Lehmann's bounds on two ¹Σ⁺ levels of two electrons on charges 3/2 and 3/4 at R = 4 bohr

Two electrons move in the continuum around fixed point charges: X(1) and X(2) are a distance R apart, where R = 4. In atomic units Ĥ = h₁ + h₂ + 1/r₁₂, with h = −∇²/2 − (3/2)/r_X(1) − (3/4)/r_X(2). Energies omit the Coulomb energy among the centres, (9/8)/4 ≈ 0.281. The point group is C∞v, of whose rotations about the z axis only multiples of 45° are used to sort the states. In the sector ¹Σ⁺ (totally symmetric), the levels are E₀ ≤ E₁ ≤ …, with each multiplet counted once. Enclose the lowest few together.

Energy bounds are rounded outwards (lower ones and ρ down, upper ones up), and certified gaps are rounded up. The height above E₀ and its percentage come from the printed bounds.

The states of h below −0.13 are counted by the eigenvalues above 1 of its Birman–Schwinger kernel. Expanding that in 1300 Sturmians, with a bound on the rest, shows that eigenvalue number 30 is at most 0.976, so there are only 29: 9×σ + 6×π + 3×δ + φ. Gaussian orbitals |i⟩ approximate those, and 4×σ + 2×π more allow for correlation. Bounds on their residuals prove h ≥ Σ eᵢ|i⟩⟨i| − 0.13(1 − P), where P projects on all 37. These are the main ones used below, with their radius about the centre of charge, their mean inverse distance from each kind of centre (which shows where they sit) and their e:

orbital | √⟨r²⟩ | ⟨1/r_X(1)⟩ | ⟨1/r_X(2)⟩ | e
1σ | 1.73 | 1.50 | 0.25 | −1.3145
2σ | 2.94 | 0.32 | 0.75 | −0.6634
3σ | 4.48 | 0.40 | 0.17 | −0.4061
4σ | 3.7 | 0.37 | 0.42 | −0.3703
5σ | 6.3 | 0.19 | 0.26 | −0.2767
6σ | 8.8 | 0.19 | 0.11 | −0.2038
7σ | 8.4 | 0.17 | 0.19 | −0.1888

Without repulsion a configuration has its bare energy, the sum of its e. A state with an electron outside P is only known to lie above −1.3145 − 0.13 = −1.4445, a ceiling on every bound from these orbitals. Bazley's projection restores part of the repulsion: by Cauchy–Schwarz, 1/r₁₂ is at least the operator that is (Q r₁₂ Q)⁻¹ on a set Q of configurations and 0 elsewhere, so that replacement lowers every level.

Alone in Q, a configuration is lifted by 1/⟨r₁₂⟩, which is less than its true ⟨1/r₁₂⟩, while the others stay at their bare energies. The lowest few are:

sector | configuration | bare | ⟨r₁₂⟩ | bare + 1/⟨r₁₂⟩ | ⟨1/r₁₂⟩
¹Σ⁺ | (1σ)² | −1.3145 − 1.3145 = −2.6290 | 1.464 | −1.95 | 0.935
¹Σ⁺ | 1σ 2σ | −1.3145 − 0.6634 = −1.9779 | 3.832 | −1.72 | 0.323
¹Σ⁺ | 1σ 3σ | −1.3145 − 0.4061 = −1.7206 | 3.651 | −1.45 | 0.384
¹Σ⁺ | 1σ 4σ | −1.3145 − 0.3703 = −1.6848 | 3.929 | −1.43 | 0.369
¹Σ⁺ | 1σ 5σ | −1.3145 − 0.2767 = −1.5912 | 6.646 | −1.44 | 0.186
¹Σ⁺ | 1σ 6σ | −1.3145 − 0.2038 = −1.5183 | 7.629 | −1.39 | 0.186
¹Σ⁺ | 1σ 7σ | −1.3145 − 0.1888 = −1.5033 | 8.211 | −1.38 | 0.170

That projection supplies a ρ ≤ Eₙ. Take the lowest n Ritz functions ψ of K correlated Gaussians, with upper bounds λ and residuals r = (Ĥ − λ)ψ. If their matrix of (Ĥ − x)(Ĥ − ρ) has k negative eigenvalues, then at least k levels lie between x and ρ, so Eₙ₋ₖ > x. That is Lehmann's bound. Even with half its kinetic energy, h is certified to stay above −2.6. So with T the electrons' kinetic energy and any s > 0, Ĥ + c ≥ (T + s)/2 for c = 5.2 + s/2. Dividing the product by Ĥ + c gives a weighted bound, in which (ρ + c)μ takes the place of ‖r‖² when x is near λ, for a certified μ ≥ 2⟨r|(T + s)⁻¹|r⟩. For comparison, "one by one" estimates the gap from applying that to single functions from the top down, each taking as its ρ the better of the result for the level above and Bazley's bound on it.

¹Σ⁺ has 13·14/2 (σ⊗σ) + 8·9/2 (π⊗π) + 3·4/2 (δ⊗δ) + 1·2/2 (φ⊗φ) = 134 configurations. With Q made from the lowest orbitals:

orbitals | size of Q | E₀ ≥ | E₁ ≥ | E₂ ≥
1 | 1 | −1.9779 | −1.9460 | −1.7206
2 | 3 | −1.9468 | −1.7206 | −1.7040
4 | 4 | −1.9451 | −1.7206 | −1.7039
5 | 7 | −1.9383 | −1.7031 | −1.6848
8 | 13 | −1.9354 | −1.7016 | −1.5912
13 | 22 | −1.9342 | −1.6995 | −1.5183
18 | 47 | −1.9318 | −1.6988 | −1.4693
29 | 73 | −1.9310 | −1.6981 | −1.4580
33 | 101 | −1.9156 | −1.6946 | −1.4569
37 | 134 | −1.8939 | −1.6893 | −1.4559

Take n = 2, ρ = −1.456, s = 2 and c = 6.2. In brackets is each Ritz value's gap to its weighted lower bound, with both rounded outwards:

K | λ₀ | λ₁ | seconds
8 | −1.837 (0.527) | −1.657 (0.530) | 0.1
16 | −1.852 (0.092) | −1.675 (0.147) | 0.3
32 | −1.855 (0.015) | −1.678 (0.028) | 0.6
64 | −1.8558 (0.0014) | −1.6794 (0.0031) | 1.6
128 | −1.85591 (0.00012) | −1.67950 (0.00024) | 5.7
256 | −1.855921 (0.000012) | −1.679510 (0.000027) | 21

At K = 256, the certified gaps compare with the estimates from the matrix's diagonal alone:

level | ‖r‖²/(ρ − λ) | unweighted gap | μ(ρ + c)/(ρ − λ) | weighted gap | one by one
E₀ | 0.0219/0.399921 ≈ 0.055 | 0.055 | 9.01×10⁻⁷·4.744/0.399921 ≈ 1.1×10⁻⁵ | 0.000012 | 2.3×10⁻⁵
E₁ | 0.0218/0.223510 ≈ 0.098 | 0.098 | 1.26×10⁻⁶·4.744/0.223510 ≈ 2.7×10⁻⁵ | 0.000027 | 2.7×10⁻⁵

level | leading configurations (uncertified) | best enclosure | height above E₀
E₀ | (1σ)² 77%, 1σ 2σ 14% | [−1.855933, −1.855921] | —
E₁ | 1σ 2σ 76%, (1σ)² 9% | [−1.679537, −1.679510] | [0.176384, 0.176423] (±0.011%)